Quantum Max Cut on a triangulated polyhedron with 10 vertices, with weights

On 10 qubits, hᵢⱼ = (1 − SWAPᵢⱼ)/2 projects on a singlet. Bound the top eigenvalue λ of Σ w hᵢⱼ over the 24 edges:
w = 2 on 6–7, 6–10, 7–10
w = 1 on the path 1–2–…–6, 1–3, 1–4, 2–4, 2–5, 2–9, 3–8, 3–9, 4–8, 5–7, 5–8, 5–9, 6–9, 7–8, 8–9, 8–10, 9–10

Bounds are rounded outwards (lower ones down, upper ones up). Percentages come from the printed bounds, and the share of λ that the matching achieves is rounded down.

Any state's score bounds λ from below. A maximum cut, {1,4,5,7,9,10} | {2,3,6,8}, misses 1–4, 2–3, 3–8, 4–5, 5–7, 5–9, 7–10, 9–10, and scores 18/2 as a product state. Singlets on the matching 1–2, 3–4, 5–7, 6–10, 8–9 leave 1/4 on the other edges, and score 6 + 21/4 = 11.25.

From above, a star of d edges has Σh ≤ (d+1)/2, so the positive parts of 2⟨h⟩ − 1 form a fractional matching. Its dual, yᵢ + yⱼ ≥ w with y = 1 on {6,7,10} and 1/2 on {1…5,8,9}, gives λ ≤ (27 + 6.5)/2 = 16.75.

Squares of Hermitian operators are nonnegative, and expand by h² = h and {hᵢⱼ, hᵢₖ} = (hᵢⱼ + hᵢₖ − hⱼₖ)/2. Images are under the 6 symmetries generated by (3 4)(5 9)(7 10) and (2 3)(5 8)(6 10).
  (5 − 3(h₁,₂ + h₁,₃ + h₁,₄))² = 25 − 12(h₁,₂ + h₁,₃ + h₁,₄) − 4.5(h₂,₃ + h₂,₄ + h₃,₄), weight 11
  (6 − 3(h₁,₂ + h₂,₃ + h₂,₄) − 2(h₂,₅ + h₂,₉))² = 36 − 12(h₁,₂ + h₂,₃ + h₂,₄) − 9(h₂,₅ + h₂,₉) − 4.5(h₁,₃ + h₁,₄ + h₃,₄) − 3(h₁,₅ + h₁,₉ + h₃,₅ + h₃,₉ + h₄,₅ + h₄,₉) − 2h₅,₉, weight 9, 3 images
  (3 − (h₂,₅ + h₄,₅ + h₅,₆ + h₅,₇ + h₅,₈ + h₅,₉))² ≤ 9 − 2.5(h₂,₅ + h₄,₅ + h₅,₆ + h₅,₇ + h₅,₈ + h₅,₉) − 0.5(h₂,₄ + h₂,₉ + h₄,₈ + h₆,₇ + h₆,₉ + h₇,₈ + h₈,₉) (non-edges dropped), weight 36, 3 images
  (3 − 2(h₂,₅ + h₂,₉ + h₅,₉))² = 9 − 6(h₂,₅ + h₂,₉ + h₅,₉), weight 18, 3 images
  (3 − 2(h₅,₆ + h₅,₇ + h₆,₇))² = 9 − 6(h₅,₆ + h₅,₇ + h₆,₇), weight 36, 3 images
  (3 − 2(h₆,₇ + h₆,₁₀ + h₇,₁₀))² = 9 − 6(h₆,₇ + h₆,₁₀ + h₇,₁₀), weight 69
The weighted sum is ≥ 0, with constant 11×25 + 3×9×36 + 3×36×9 + 3×18×9 + 3×36×9 + 69×9 = 4298. Dropping non-edges, each coefficient of −h should reach 324w:
  1–2, 1–3, 1–4: 11×12 + 9×12 + 2×9×4.5 = 321, short by 3 each
  2–3, 2–4, 3–4: 11×4.5 + 2×9×12 + 9×4.5 + 36×0.5 = 324
  2–5, 2–9, 3–8, 3–9, 4–5, 4–8: 9×9 + 9×3 + 36×2.5 + 36×0.5 + 18×6 = 324
  5–6, 5–7, 6–9, 7–8, 8–10, 9–10: 36×2.5 + 36×0.5 + 36×6 = 324
  5–8, 5–9, 8–9: 9×2 + 2×36×2.5 + 36×0.5 + 18×6 = 324
  6–7, 6–10, 7–10: 36×0.5 + 36×6 + 69×6 = 648
Since h ≤ 1, λ ≤ (4298 + 9)/324 < 13.2933.

Diagonalization certifies 12.46539 ≤ λ ≤ 12.46540. Measured from the lower end, the stars are 34% off and these squares 6.6%. At level k of a hierarchy, a semidefinite program finds the best sum of squares of degree-k polynomials in Paulis or swaps:
  Pauli level 1 (12 moments): λ ≤ 16.1112, 29% off
  swap level 1 (132 moments): λ ≤ 12.6807, 1.7% off
  Pauli level 2 (132 moments, 0.1 s): λ ≤ 12.5894, 0.99% off
  swap level 1 plus products of two edges (722 moments, 2 s): λ ≤ 12.46540, <0.001% off

Uncertified ⟨h⟩ at swap level 1 (in brackets, one of several top eigenstates, symmetrized), for one edge of each symmetry class: 0.51 (0.51) on 1–2, 0.40 (0.40) on 2–3, 0.48 (0.43) on 2–5, 0.49 (0.48) on 5–6, 0.38 (0.42) on 5–8, 0.50 (0.50) on 6–7. The relaxation puts 12.085 on the 36 pairs within {2…10}, where a total spin ≥ 1/2 allows (9 − 1)(9 + 3)/8 = 12. That constraint alone gives 12.6716, closing 4% of the gap.

Total spin 5 scores 0. For each lower total spin S, the top eigenvalue, and its bound from swap level 1 with ⟨hS²⟩ = S(S+1)⟨h⟩ imposed:
  S = 4, irrep [9,1], dimension 10 − 1 = 9: x/2 ≈ 4.366, where x² − 14x + 46 = 0; bound 4.497
  S = 3, irrep [8,2], dimension 45 − 10 = 35: 7.807; bound 7.986
  S = 2, irrep [7,3], dimension 120 − 45 = 75: 10.372; bound 10.514
  S = 1, irrep [6,4], dimension 210 − 120 = 90: 11.814; bound 12.086
  S = 0, irrep [5,5], dimension 252 − 210 = 42: 12.465; bound 12.650
Only S = 0 has a bound reaching λ.

By the printed squares alone, the matching achieves 11.25/13.2933 ≥ 84.6% of λ.